A sum of squares for a Heisenberg magnet on an open chain of eight sites

Site i has spin sᵢ and spin vector Sᵢ (ħ = 1). Enclose the lowest eigenvalue E₀ of
  H = S₁·S₂ + 2S₂·S₃ + S₃·S₄ + 2S₄·S₅ + S₅·S₆ + 2S₆·S₇ + 2S₇·S₈, with all spins 1/2

Bounds are rounded outwards (lower ones down, upper ones up). Percentages come from the rounded numbers as printed.

The aim is to write the energy as a constant plus squares A†A, whose means cannot be negative. Write [i j] for 4Sᵢ·Sⱼ. For spins ½, [i j]² = 3 − 2[i j] and [i j][j k] + [j k][i j] = 2[i k]. Let K = 4H = [1 2] + 2[2 3] + [3 4] + 2[4 5] + [5 6] + 2[6 7] + 2[7 8], and take
  A₁ = 11 + [2 3] + 2[3 4] + 2[4 5]
    A₁² = 148 + 20[2 3] + 36[3 4] + 36[4 5] + 4[2 4] + 4[2 3][4 5] + 8[3 5]
  A₂ = 4 + [6 7] + [7 8]
    A₂² = 22 + 6[6 7] + 6[7 8] + 2[6 8]
  A₃ = 11 + 2[1 2] + 3[2 3]
    A₃² = 160 + 36[1 2] + 48[2 3] + 12[1 3]
  A₄ = 4 + [4 5] + [5 6]
    A₄² = 22 + 6[4 5] + 6[5 6] + 2[4 6]
Let W = A₁² + 12A₂² + A₃² + 6A₄², and compare it with the energy term by term:
operator | coefficient in W | in 36K
[1 2] | 36 | 36
[2 3] | 20 + 48 = 68 | 72
[3 4] | 36 | 36
[4 5] | 36 + 6·6 = 72 | 72
[5 6] | 6·6 = 36 | 36
[6 7] | 12·6 = 72 | 72
[7 8] | 12·6 = 72 | 72
[2 4] | 4 | 0
[2 3][4 5] | 4 | 0
[3 5] | 8 | 0
[6 8] | 12·2 = 24 | 0
[1 3] | 12 | 0
[4 6] | 6·2 = 12 | 0
1 | 148 + 12·22 + 160 + 6·22 = 704 | 0
So 36K = W − 704 + 4[2 3] − 4[2 4] − 4[2 3][4 5] − 8[3 5] − 24[6 8] − 12[1 3] − 12[4 6]. As ⟨W⟩ ≥ 0 and each bracket is −3 or 1, 4E₀ ≥ (−704 − 12 − 4 − 36 − 8 − 24 − 12 − 12)/36 = −203/9 ≥ −22.5556.

For an upper bound, take 2a + 3b − 3c − d, where a = (1,2)(3,4)(5,6)(7,8), b = (1,6)(2,3)(4,5)(7,8), c = (1,8)(2,3)(4,5)(6,7), d = (1,3)(2,5)(4,6)(7,8) are products of singlets (↑↓ − ↓↑)/√2. Between two of them, Sᵢ·Sⱼ is −3/4 or 3/4 times the overlap if their bonds link i to j in an odd or even number of steps, and otherwise 0. So
  ⟨a|H|a⟩ = (3/4)(−1 − 1 − 1 − 2) = −15/4
  ⟨a|b⟩ = 1/4, ⟨a|H|b⟩ = (3/16)(−1 − 2 − 1 − 2 − 1 − 2) = −27/16
  ⟨a|c⟩ = −1/8, ⟨a|H|c⟩ = (−3/32)(−1 − 2 − 1 − 2 − 1 − 2 − 2) = 33/32
  ⟨a|d⟩ = 1/4, ⟨a|H|d⟩ = (3/16)(−1 + 2 − 1 + 2 − 1 − 2) = −3/16
  ⟨b|H|b⟩ = (3/4)(−2 − 2 − 2) = −9/2
  ⟨b|c⟩ = −1/2, ⟨b|H|c⟩ = (−3/8)(−2 − 2 − 2 − 2) = 3
  ⟨b|d⟩ = 1/4, ⟨b|H|d⟩ = (3/16)(1 − 2 − 1 − 2 + 1 − 2) = −15/16
  ⟨c|H|c⟩ = (3/4)(−2 − 2 − 2) = −9/2
  ⟨c|d⟩ = −1/8, ⟨c|H|d⟩ = (−3/32)(1 − 2 − 1 − 2 + 1 − 2 − 2) = 21/32
  ⟨d|H|d⟩ = (3/4)(−2) = −3/2
and ⟨H⟩ = [4·(−15/4) + 12·(−27/16) − 12·(33/32) − 4·(−3/16) + 9·(−9/2) − 18·3 − 6·(−15/16) + 9·(−9/2) + 6·(21/32) − 3/2]/[4 + 12·(1/4) − 12·(−1/8) − 4·(1/4) + 9 − 18·(−1/2) − 6·(1/4) + 9 + 6·(−1/8) + 1] = −2781/532 ≤ −5.2274.

Hence −5.6389 ≤ E₀ ≤ −5.2274, a gap of 7.9% of the trial energy's depth below the spectrum's mean (at 0). Numerically (uncertified) E₀ ≈ −5.3286, so the lower bound has 75% of the slack.